A particle in a polyomino of 18 squares

· A · · ·
B C D E ·
F G H I ·
J K L M N
O P Q R ·

A to R are unit squares. Bound the lowest eigenvalue λ of the continuum −∇² in the lettered region, with ψ = 0 on its walls. How much does λ rise when one square is removed?

Bounds, including those on each rise, are rounded outwards (lower ones down, upper ones up). Gaps and rises come from the printed bounds.

Enlarging the region lowers λ, so the enclosing 5×5 box gives λ ≥ π²(1/25 + 1/25) ≥ 0.7895. Rounding it into a disc of the same area 18 also lowers it (Faber–Krahn), so λ ≥ 2.4048²π/18 ≥ 1.009. Along a wall-to-wall chord of length ℓ, the kinetic energy is at least π²/ℓ² per unit probability. Summed over the axis-parallel chords through a point, 1/ℓ² is 1/25 + 1/25 = 2/25 in K; 1/25 + 1/16 = 41/400 in C, G, J, L, M and P; 1/16 + 1/16 = 1/8 in B, D, E, F, H, I, O, Q and R; 1/25 + 1 = 26/25 in A and N. So λ ≥ 2π²/25 ≥ 0.7895.

The inscribed 4×4 rectangle BCDEFGHIJKLMOPQR gives λ ≤ π²/8 ≤ 1.234. A better trial state mixes the normalized ground states of three rectangles, each extended by zero: u₁ on BCDEFGHIJKLMOPQR (4×4, level 1.234), u₂ on ACGKP (1×5, level 10.27) and u₃ on JKLMN (5×1, level 10.27). Where they overlap, (∫uᵢuⱼ, ∫∇uᵢ·∇uⱼ) is (0.538, 0.546) for u₁u₂ and u₁u₃; (0.208, 0.165) for u₂u₃. These are rounded to the safe side, and ψ = 100u₁ + u₂ + u₃ has ∫ψ² ≥ 10217.616 and ∫|∇ψ|² ≤ 12579.27, so λ ≤ 1.232.

Hersch's method gives each shared edge its own number p, and adds p∫ψ² over that edge to the energy on one side and −p∫ψ² on the other, which changes nothing in total. Each square then separates into intervals with these Robin coefficients at their ends (∞ at walls), and λ is at least the lowest square's level. The table gives each interval's two coefficients and its ground state, with rounded constants and coordinates measured within the square, and adds up the exact levels, each rounded down.

square | x ends: ground state | y ends: ground state | level ≥
A | (∞, ∞): sin(πx) | (−2.965, ∞): sinh(2.95(1−y)) | 9.869 − 8.696 = 1.173
B | (∞, −0.981): sin(0.238x) | (−0.598, ∞): sin(1.06(1−y)) | 0.056 + 1.113 = 1.169
C | (0.981, 0.206): cos(0.988x − 0.78) | (−0.66, 2.965): sin(0.442(1−y) + 0.15) | 0.975 + 0.195 = 1.170
D | (−0.206, 0.796): cos(0.595x + 0.33) | (−0.712, ∞): sin(0.903(1−y)) | 0.354 + 0.815 = 1.169
E | (−0.796, ∞): sin(0.767(1−x)) | (−0.796, ∞): sin(0.767(1−y)) | 0.587 + 0.587 = 1.174
F | (∞, −0.78): sin(0.795x) | (0.037, 0.598): cos(0.734y − 0.050) | 0.631 + 0.538 = 1.169
G | (0.78, −0.012): cos(0.774x − 0.79) | (0.029, 0.66): cos(0.756y − 0.038) | 0.598 + 0.571 = 1.169
H | (0.012, 0.712): cos(0.765x − 0.016) | (0.012, 0.712): cos(0.765y − 0.016) | 0.585 + 0.585 = 1.170
I | (−0.712, ∞): sin(0.903(1−x)) | (−0.206, 0.796): cos(0.595y + 0.33) | 0.815 + 0.354 = 1.169
J | (∞, −0.794): sin(0.770x) | (0.796, −0.037): cos(0.760y − 0.81) | 0.593 + 0.577 = 1.170
K | (0.794, −0.029): cos(0.766x − 0.80) | (0.794, −0.029): cos(0.766y − 0.80) | 0.586 + 0.586 = 1.172
L | (0.029, 0.66): cos(0.756x − 0.038) | (0.78, −0.012): cos(0.774y − 0.79) | 0.571 + 0.598 = 1.169
M | (−0.66, 2.965): sin(0.442(1−x) + 0.15) | (0.981, 0.206): cos(0.988y − 0.78) | 0.195 + 0.975 = 1.170
N | (−2.965, ∞): sinh(2.95(1−x)) | (∞, ∞): sin(πy) | −8.696 + 9.869 = 1.173
O | (∞, −0.796): sin(0.767x) | (∞, −0.796): sin(0.767y) | 0.587 + 0.587 = 1.174
P | (0.796, −0.037): cos(0.760x − 0.81) | (∞, −0.794): sin(0.770y) | 0.577 + 0.593 = 1.170
Q | (0.037, 0.598): cos(0.734x − 0.050) | (∞, −0.78): sin(0.795y) | 0.538 + 0.631 = 1.169
R | (−0.598, ∞): sin(1.06(1−x)) | (∞, −0.981): sin(0.238y) | 1.113 + 0.056 = 1.169

Hence λ ≥ 1.169, set by B, D, F, G, I, L, Q and R. Subdividing tightens this. Each row below uses the optimal p on its grid for the lower bound, and Rayleigh–Ritz with piecewise biquadratic functions for the upper one. Graded parts grow as 1:3:5:… from both ends.

parts per side | numbers p | functions | lower | upper | gap/upper | time
1 | 26 | 53 | 1.170 | 1.197 | 2.3% | 7 ms
2 equal | 124 | 249 | 1.176 | 1.194 | 1.5% | 20 ms
4 equal | 536 | 1073 | 1.1835 | 1.1917 | 0.69% | 40 ms
8 equal | 2224 | 4449 | 1.1874 | 1.1911 | 0.31% | 0.3 s
8 graded | 2224 | 4449 | 1.1890 | 1.1908 | 0.15% | 0.3 s
16 graded | 9056 | 18113 | 1.19019 | 1.19069 | 0.042% | 1.9 s

The certificate's 1.169 closes 88% of the gap between Faber–Krahn's 1.009 and the upper bound 1.19069.

Removing a square can only raise λ. The same method encloses the new level, here for seven of the squares, favouring the well-occupied ones, beside the (uncertified) probability that each held before. Rises are measured from [1.19019, 1.19069].

removed | probability | lower | upper | rise
B | 0.9% | 1.314 | 1.317 | 10% to 11%
C, which cuts off A | 4.5% | 1.532 | 1.535 | 28% to 29%
F | 3.6% | 1.516 | 1.519 | 27% to 28%
G | 16% | 2.283 | 2.289 | 91% to 93%
H | 17% | 2.367 | 2.372 | 98% to 100%
K | 16% | 2.261 | 2.268 | 89% to 91%
O | 0.8% | 1.297 | 1.300 | 8.9% to 9.3%